Limits on short-range order in an alloy on the triangular lattice

The infinite triangular lattice consists of the integer points (x, y), with metric R² = x² + xy + y². A fraction θ of the sites hold solute atoms (n = 1), and the rest host atoms (n = 0). Each symmetry class of pairs has a mean P = ⟨nᵢnⱼ⟩ and a Warren–Cowley parameter α = (P − θ²)/(θ − θ²).

class | R² | example | pairs per site
1 | 1 | (0,0) to (1,0) | 3
2 | 3 | (0,0) to (1,1) | 3
4 | 7 | (0,0) to (2,1) | 6
5 | 9 | (0,0) to (3,0) | 3

Bound α₅ from both sides, over all arrangements with (θ, α₁, α₂, α₄) = (1/2, −0.2, 0.25, −0.25), (1/3, 0.15, −0.05, −0.35), (1/2, −0.15, −0.05, 0.15) or (1/4, −0.3, 0.4, −0.1).

An inequality that holds in every state of a small cluster can be averaged over all the cluster's symmetry images. That makes it a linear constraint on the moments (θ, P₁, P₂, P₄, P₅) in any configuration, periodic or not. Below, a, b, c, … are the values on a cluster's sites, in order, and brackets give the classes of their pairs. Coexisting domains of periodic structures attain any weighted mean of their moments.

For (1/2, −0.2, 0.25, −0.25), P = (1 + α)/4.
On the equilateral triangle a (0,0), b (1,0), c (0,1) [all pairs in class 1], the integer N = a+b+c has ⟨N⟩ = 3θ and ⟨N²⟩ = 3θ + 6P₁, so (N−1)(N−2) ≥ 0 gives L₁ = 1 − 3θ + 3P₁ ≥ 0.
P₁ = (3θ + L₁ − 1)/3 ≥ 1/6, so α₁ ≥ −1/3. Let I be solute atoms only where x − y ≡ 0 mod 3 (3-site √3×√3 cell), with moments (1/3, 0, 1/3, 0, 1/3). Let II be host atoms only where x − y ≡ 0 mod 3 (3-site √3×√3 cell), with moments (2/3, 1/3, 2/3, 1/3, 2/3). The mixture (1/2) I + (1/2) II attains it.
On (0,0), (1,0) [in class 1], L₂ = ⟨b(1−a)⟩ = θ − P₁ ≥ 0.
P₁ = θ − L₂ ≤ 1/2, so α₁ ≤ 1. Let III be the pure host, with moments (0, 0, 0, 0, 0). Let IV be the pure solute, with moments (1, 1, 1, 1, 1). The mixture (1/2) III + (1/2) IV attains it.

Now fix α₁ = −0.2, so that P₁ = 1/5.
On the equilateral triangle a (2,0), b (0,1), c (1,2) [all pairs in class 2], (a+b+c−1)(a+b+c−2) ≥ 0 gives L₃ = 1 − 3θ + 3P₂ ≥ 0.
P₂ = (3θ + L₃ − 1)/3 ≥ 1/6, so α₂ ≥ −1/3. Let V be solute atoms only where y ≡ 0 mod 3 (3-site cell), with moments (1/3, 1/9, 0, 1/9, 1/3). Let VI be solute atoms only where y ≡ 0 mod 2 (2-site cell), with moments (1/2, 1/6, 1/6, 1/6, 1/6). Let VII be host atoms only where y ≡ 0 mod 3 (3-site cell), with moments (2/3, 4/9, 1/3, 4/9, 2/3). The mixture (3/20) V + (7/10) VI + (3/20) VII attains it.
On (0,0), (1,1) [in class 2], L₄ = ⟨b(1−a)⟩ = θ − P₂ ≥ 0.
P₂ = θ − L₄ ≤ 1/2, so α₂ ≤ 1. The mixture (1/10) III + (3/10) I + (3/5) II attains it.

Now fix α₂ = 0.25, so that P₁ = 1/5 and P₂ = 5/16.
On (3,0), (0,1), (1,3) [all pairs in class 4], (a+b+c−1)(a+b+c−2) ≥ 0 gives L₅ = 1 − 3θ + 3P₄ ≥ 0.
P₄ = (3θ + L₅ − 1)/3 ≥ 1/6, so α₄ ≥ −1/3. Let VIII be solute atoms only where y ≡ 0, 1 mod 5 (5-site cell), with moments (2/5, 4/15, 2/15, 1/15, 2/15). The mixture (73/480) I + (1/6) VIII + (103/240) VI + (121/480) II attains it.
On (0,0), (2,1), (1,2) [bc in class 1; ab, ac in 4], (b+c−a)(b+c−a−1) ≥ 0 gives L₆ = θ + P₁ − 2P₄ ≥ 0.
P₄ = (θ + P₁ − L₆)/2 ≤ 7/20, so α₄ ≤ 2/5. Let IX be solute atoms only where 2x − y ≡ 0, 3 mod 7 (7-site √7×√7 cell), with moments (2/7, 1/21, 1/21, 1/6, 1/21). Let X be solute atoms only where x − y ≡ 0, 1 mod 4 (4-site cell), with moments (1/2, 1/6, 1/3, 1/3, 1/6). Let XI be host atoms only where 2x − y ≡ 0, 1, 5 mod 7 (7-site √7×√7 cell), with moments (4/7, 2/7, 2/7, 3/7, 2/7). The mixture (7/50) IX + (27/40) X + (7/48) XI + (47/1200) IV attains it.

Now fix α₄ = −0.25, so that P₁ = 1/5, P₂ = 5/16 and P₄ = 3/16.
On a (0,−1), b (1,−1), c (2,−1), d (−1,0), e (0,0), f (1,0), g (2,0), k (−1,1), l (0,1), m (1,1), o (−1,2), p (0,2), add these lines, whose means follow the arrows:
  2(e + f + l) − 2(b + k + m) − 5(a + c + d + g + o + p) → −30θ
  2(ad + cg + op) + ab + bc + dk + ef + el + fl + gm + ko + mp − (ae + cf + de + fg + lo + lp) → 9P₁
  −(af + ce + dl + eo + fp + gl) → −6P₂
  2(ag + ao + cd + cp + dp + go) + am + bo + bp + ck + dm + gk → 18P₄
  3(ap + co + dg) → 9P₅
  2(ac + do + gp) − (al + cl + df + eg + ep + fo) → 0, in a further class 3, with R² = 4
Over 2¹² states the least sum is −10, so L₇ = 10 − 30θ + 9P₁ − 6P₂ + 18P₄ + 9P₅ ≥ 0.
P₅ = (30θ + 6P₂ + L₇ − 10 − 9P₁ − 18P₄)/9 ≥ 17/90, so α₅ ≥ −11/45. Let XII be solute atoms only where x − y ≡ 0, 1, 3, 5, 8, 10 mod 12 (12-site cell), with moments (1/2, 1/6, 1/3, 2/9, 1/6). Let XIII be solute atoms only where x − y ≡ 0, 1, 3, 6 mod 8 (8-site cell), with moments (1/2, 1/6, 5/12, 1/6, 1/3). Let XIV be solute atoms only at (2,−3), (3,−3), (0,−2), (0,−1), (1,−1), (2,−1), (−1,0), (0,0), (4,0), (−1,1), (0,1), (1,1), (2,2), (3,2), (4,2), (−1,3), (0,3), (1,3), (0,4), (1,4), (2,4), (0,5), (0,6), (1,6), with periods (6,0), (−4,8) (48-site cell), with moments (1/2, 2/9, 7/24, 7/36, 1/6). The mixture (11/120) VI + (3/40) XII + (7/30) XIII + (3/5) XIV only reaches −8/45.
On (0,0), (3,0), (0,1) [ac in 1; bc in 4; ab in 5], (b+c−a)(b+c−a−1) ≥ 0 gives L₈ = θ − P₁ + P₄ − P₅ ≥ 0.
P₅ = θ − P₁ + P₄ − L₈ ≤ 39/80, so α₅ ≤ 19/20. Let XV be solute atoms only at (0,0), (2,0), (0,1), (1,2), with periods (3,0), (0,3) (9-site 3×3 cell), with moments (4/9, 1/9, 1/3, 1/9, 4/9). Let XVI be solute atoms only at (0,0), (2,0), (0,1), (0,2), with periods (3,0), (0,3) (9-site 3×3 cell), with moments (4/9, 5/27, 1/9, 5/27, 4/9). Let XVII be solute atoms only where y ≡ 0, 1 mod 4 (4-site cell), with moments (1/2, 1/3, 1/6, 1/6, 1/3). Let XVIII be host atoms only at (0,0), (2,0), (1,1), (2,2), with periods (3,0), (0,3) (9-site 3×3 cell), with moments (5/9, 2/9, 4/9, 2/9, 5/9). The mixture (33/160) XV + (9/32) XVI + (3/40) XVII + (33/80) XVIII + (1/40) II attains it. These bounds on α₅ span 60% of a lone pair's range, −1 to 1.

For (1/3, 0.15, −0.05, −0.35), P = (1 + 2α)/9, so P₁ = 13/90, P₂ = 1/10 and P₄ = 1/30.
On the rhombus a (1,−1), b (3,0), c (−2,1), d (0,2) [ab, ac, ad, bd, cd in 4; bc in a further class 10, with R² = 21], N = a+b+c+d has ⟨N⟩ = 4θ and ⟨N²⟩ = 4θ + 10P₄ + 2P₁₀, so (N−1)(N−2) ≥ 0 gives 1 − 4θ + 5P₄ + P₁₀ ≥ 0. On a (0,−3), b (−3,0), c (0,0), d (1,1) [cd in 2; ab, ac, bc in 5; ad, bd in 10], N = a+b+c−d has ⟨N⟩ = 2θ and ⟨N²⟩ = 4θ − 2P₂ + 6P₅ − 4P₁₀, so N(N−1) ≥ 0 gives θ − P₂ + 3P₅ − 2P₁₀ ≥ 0. Adding these two with weights 2 and 1 cancels P₁₀ and leaves L₉ = 2 − 7θ − P₂ + 10P₄ + 3P₅ ≥ 0.
P₅ = (7θ + P₂ + L₉ − 2 − 10P₄)/3 ≥ 1/30, so α₅ ≥ −7/20. Let XIX be solute atoms only at (0,0), with periods (2,0), (0,2) (4-site 2×2 cell), with moments (1/4, 0, 0, 0, 0). Let XX be solute atoms only where 4x − y ≡ 0, 1, 2, 5, 6, 17, 18 mod 21 (21-site √21×√21 cell), with moments (1/3, 4/21, 2/21, 1/42, 2/21). Let XXI be solute atoms only where 3x − 7y ≡ 0, 1, 3, 6, 8, 12, 14, 15, 18, 20, 26, 32, 34, 37, 40, 44, 46, 49 mod 51 (51-site cell), with moments (6/17, 16/153, 16/153, 10/153, 2/51). The mixture (62/765) XIX + (2/51) I + (154/255) XX + (4/15) XXI + (7/765) VI only reaches −131/1020.
On a (0,−1), b (1,−1), c (2,−1), d (3,−1), e (−1,0), f (0,0), g (2,0), k (3,0), l (−1,1), m (2,1), o (−1,2), p (0,2), r (1,2), s (−1,3), t (0,3), add:
  2(a + d + e + k + s + t) → 12θ
  −(ab + af + cd + dg + ef + el + gk + km + os + ps + pt + rt) − 2(ae + dk + st) − 3(bf + cg + fl + gm + op + pr) − 4(bc + lo + mr) → −48P₁
  2(bg + cf + fo + gr + lp + mp) + al + be + ck + dm + ot + rs → 18P₂
  6(bp + cp + fm + fr + gl + go) + 5(ag + bm + bo + cl + cr + df + ep + fs + gt + kp + lr + mo) + 4(ao + bk + ce + dr + lt + ms) → 120P₄
  −3(ap + dp + eg + fk + ft + gs) − 4(ad + es + kt) − 6(br + co + lm) → −48P₅
Over 2¹⁵ states the least sum is −6, so L₁₀ = 1 + 2θ − 8P₁ + 3P₂ + 20P₄ − 8P₅ ≥ 0.
P₅ = (1 + 2θ − 8P₁ + 3P₂ + 20P₄ − L₁₀)/8 ≤ 133/720, so α₅ ≤ 53/160. Let XXII be solute atoms only at (0,0), (1,1), with periods (3,0), (0,3) (9-site 3×3 cell), with moments (2/9, 0, 1/9, 0, 2/9). Let XXIII be solute atoms only where y ≡ 0 mod 4 (4-site cell), with moments (1/4, 1/12, 0, 0, 1/12). Let XXIV be solute atoms only at (0,0), (3,0), (3,1), (0,3), (1,3), (3,3), with periods (4,0), (0,4) (16-site 4×4 cell), with moments (3/8, 3/16, 1/16, 1/16, 3/16). The mixture (9/85) XXII + (16/255) XXIII + (8/85) I + (28/85) XX + (104/255) XXIV only reaches 87/340. These bounds on α₅ span 45% of a lone pair's range, −1/2 to 1.

For (1/2, −0.15, −0.05, 0.15), P = (1 + α)/4, so P₁ = 17/80, P₂ = 19/80 and P₄ = 23/80.
On (0,0), (3,0), (0,3) [all pairs in class 5], (a+b+c−1)(a+b+c−2) ≥ 0 gives L₁₁ = 1 − 3θ + 3P₅ ≥ 0.
P₅ = (3θ + L₁₁ − 1)/3 ≥ 1/6, so α₅ ≥ −1/3. Let XXV be solute atoms only at (2,−1), (−1,0), (0,0), (4,0), (−1,1), (3,1), (4,1), (0,2), (1,2), with periods (3,3), (−3,6) (27-site 3√3×3√3 cell), with moments (1/3, 7/81, 1/9, 16/81, 0). Let XXVI be host atoms only where x − y ≡ 0, 1 mod 5 (5-site cell), with moments (3/5, 1/3, 1/3, 7/15, 4/15). Let XXVII be host atoms only at (2,−1), (−1,0), (0,0), (4,0), (−1,1), (0,1), (4,1), (1,2), (0,5), with periods (3,3), (−3,6) (27-site 3√3×3√3 cell), with moments (2/3, 34/81, 4/9, 43/81, 1/3). The mixture (291/1120) XXV + (211/560) VI + (11/140) X + (1/16) XXVI + (249/1120) XXVII attains it.
On a cluster of 18 sites, optimized weights (not listed), checked on all 2¹⁸ states, give L₁₂ = 39θ + 76P₁ − 2P₂ − 76P₄ − 37P₅ ≥ 0.
P₅ = (39θ + 76P₁ − 2P₂ − 76P₄ − L₁₂)/37 ≤ 533/1480, so α₅ ≤ 163/370. The mixture (297/640) XVI + (81/320) X + (147/640) XI + (33/640) II + (1/640) IV only reaches 2/5. These bounds on α₅ span 39% of a lone pair's range, −1 to 1.

For (1/4, −0.3, 0.4, −0.1), P = (1 + 3α)/16, so P₁ = 1/160, P₂ = 11/80 and P₄ = 7/160.
On the centred triangle a (0,0), b (3,0), c (1,1), d (0,3) [ac, bc, cd in 2; ab, ad, bd in 5], N = a+b−c+d has ⟨N⟩ = 2θ and ⟨N²⟩ = 4θ − 6P₂ + 6P₅, so N(N−1) ≥ 0 gives L₁₃ = θ − 3P₂ + 3P₅ ≥ 0.
P₅ = (3P₂ + L₁₃ − θ)/3 ≥ 13/240, so α₅ ≥ −2/45. Let XXVIII be solute atoms only where x − y ≡ 0, 3 mod 10 (10-site cell), with moments (1/5, 0, 2/15, 0, 1/15). Let XXIX be solute atoms only where x − y ≡ 0 mod 4 (4-site cell), with moments (1/4, 0, 1/12, 1/12, 0). Let XXX be solute atoms only where x − y ≡ 0, 3 mod 7 (7-site cell), with moments (2/7, 0, 4/21, 1/21, 2/21). Let XXXI be solute atoms only at (0,−1), (−1,0), (0,0), (1,0), (−1,1), (0,1), (−1,2), (1,2), (1,4), with periods (3,3), (−3,6) (27-site 3√3×3√3 cell), with moments (1/3, 13/81, 1/9, 4/81, 0). Let XXXII be solute atoms only where x − y ≡ 0, 2, 4 mod 7 (7-site cell), with moments (3/7, 2/21, 5/21, 1/7, 2/21). The mixture (13/40) XXVIII + (3/10) XXIX + (133/400) XXX + (27/800) XXXI + (7/800) XXXII attains it.
On a cluster of 19 sites, optimized weights (not listed), checked on all 2¹⁹ states, give L₁₄ = 1 + 7θ + 48P₁ + 3P₂ − 28P₄ − 13P₅ ≥ 0.
P₅ = (1 + 7θ + 48P₁ + 3P₂ − 28P₄ − L₁₄)/13 ≤ 179/1040, so α₅ ≤ 38/65. Let XXXIII be solute atoms only where 2x − y ≡ 0 mod 7 (7-site √7×√7 cell), with moments (1/7, 0, 0, 1/14, 0). Let XXXIV be solute atoms only at (1,−2), (3,−2), (0,0), (3,0), (6,0), (−2,1), (1,1), (3,2), (0,3), (1,4), (1,7), with periods (4,4), (−4,8) (48-site 4√3×4√3 cell), with moments (11/48, 0, 1/12, 1/24, 1/8). The mixture (119/800) XXXIII + (297/1600) XXII + (27/100) XXXIV + (21/160) IX + (423/1600) I only reaches 57/100. These bounds on α₅ span 47% of a lone pair's range, −1/3 to 1.

The searches whose results were kept took 5 s.